4 repelling beads joined by 4 springs into a ring of 4

Classical beads a to d move in three dimensions. Each of the springs ab, ad, bc, cd has the energy r²/2, and each of the 6 pairs of beads adds 1/r³, r being their distance. Springs can cross. Enclose the lowest energy E₀.

Bounds are rounded outwards (lower ones down, upper ones up), the best c down, and energies in other dimensions up. Gaps come from the printed bounds.

For any w > 0, 1/r³ ≥ m(w) − wr²/2 with m = (5/2)(w/3)^(3/5), and equality at w = 3/r⁵. Giving each pair a weight w leaves Σ m(w) plus a quadratic form in the positions, with the matrix Ω = L − L(w), where L is the springs' graph Laplacian and L(w) that of the weights. So Ω ⪰ 0 proves E₀ ≥ Σ m(w).

Equal weights. The degrees are 2, 2, 2, 2, and det(λ − L) = λ(λ − 2)²(λ − 4). Its lowest nonzero root, 2, must cover the eigenvalue 4w of L(w), so w = 0.5 and E₀ ≥ 5.11.

Paths. There are 4, 2 pairs at graph distances D = 1, 2. Try w = c/D⁵. By Cauchy–Schwarz a pair's r² is at most D times the sum of r² along a shortest path, so it loads each spring there by c/D⁴, shared equally among such paths. The loads, divided by c, are
ab ad bc cd: 1 + 1/16 = 1.0625
Loads up to 1 keep Ω ⪰ 0, so c ≈ 0.9412. The unrounded c gives m ≈ 1.2470, 0.1559 and E₀ ≥ 5.29. Testing Ω directly allows c = 0.9696, for 5.39.

Free weights. E is convex in the Gram matrix of the beads, so its minimum in 3 dimensions is easy to find, and its unrounded distances give the best w, here rounded down.
pairs | D | r | w | m
ab ad bc cd | 1 | 1.287 | 0.849 | 1.17223
ac bd | 2 | 1.820 | 0.15 | 0.41431
Ω has the diagonal 0.152, 0.152, 0.152, 0.152, and exact elimination finds only the positive pivots 0.152, 0.002, 0.002. So E₀ ≥ 5.5175. Weights of 14 digits (<0.01 s) give 5.5208363, and with the best of 150 descents in 3D,
5.5208363 ≤ E₀ ≤ 5.5208364.

Relative to the upper bound, the gap is 7.4% with equal weights, 4.2% with paths, 2.4% with the best c and under 0.0001% with free weights. The relaxed optimum spans 2 dimensions (numerically), with Σx² = 1.66, 1.66 along its principal axes. In a ground state the form ½ Σ Ω_ij x_i·x_j of the 14-digit weights can't exceed their gap, 1×10⁻⁷. Past its lowest 3, the eigenvalues of that Ω exceed 0.60, so the squared distances from a plane sum to at most 4×10⁻⁷. In 1D the best found is 8.271.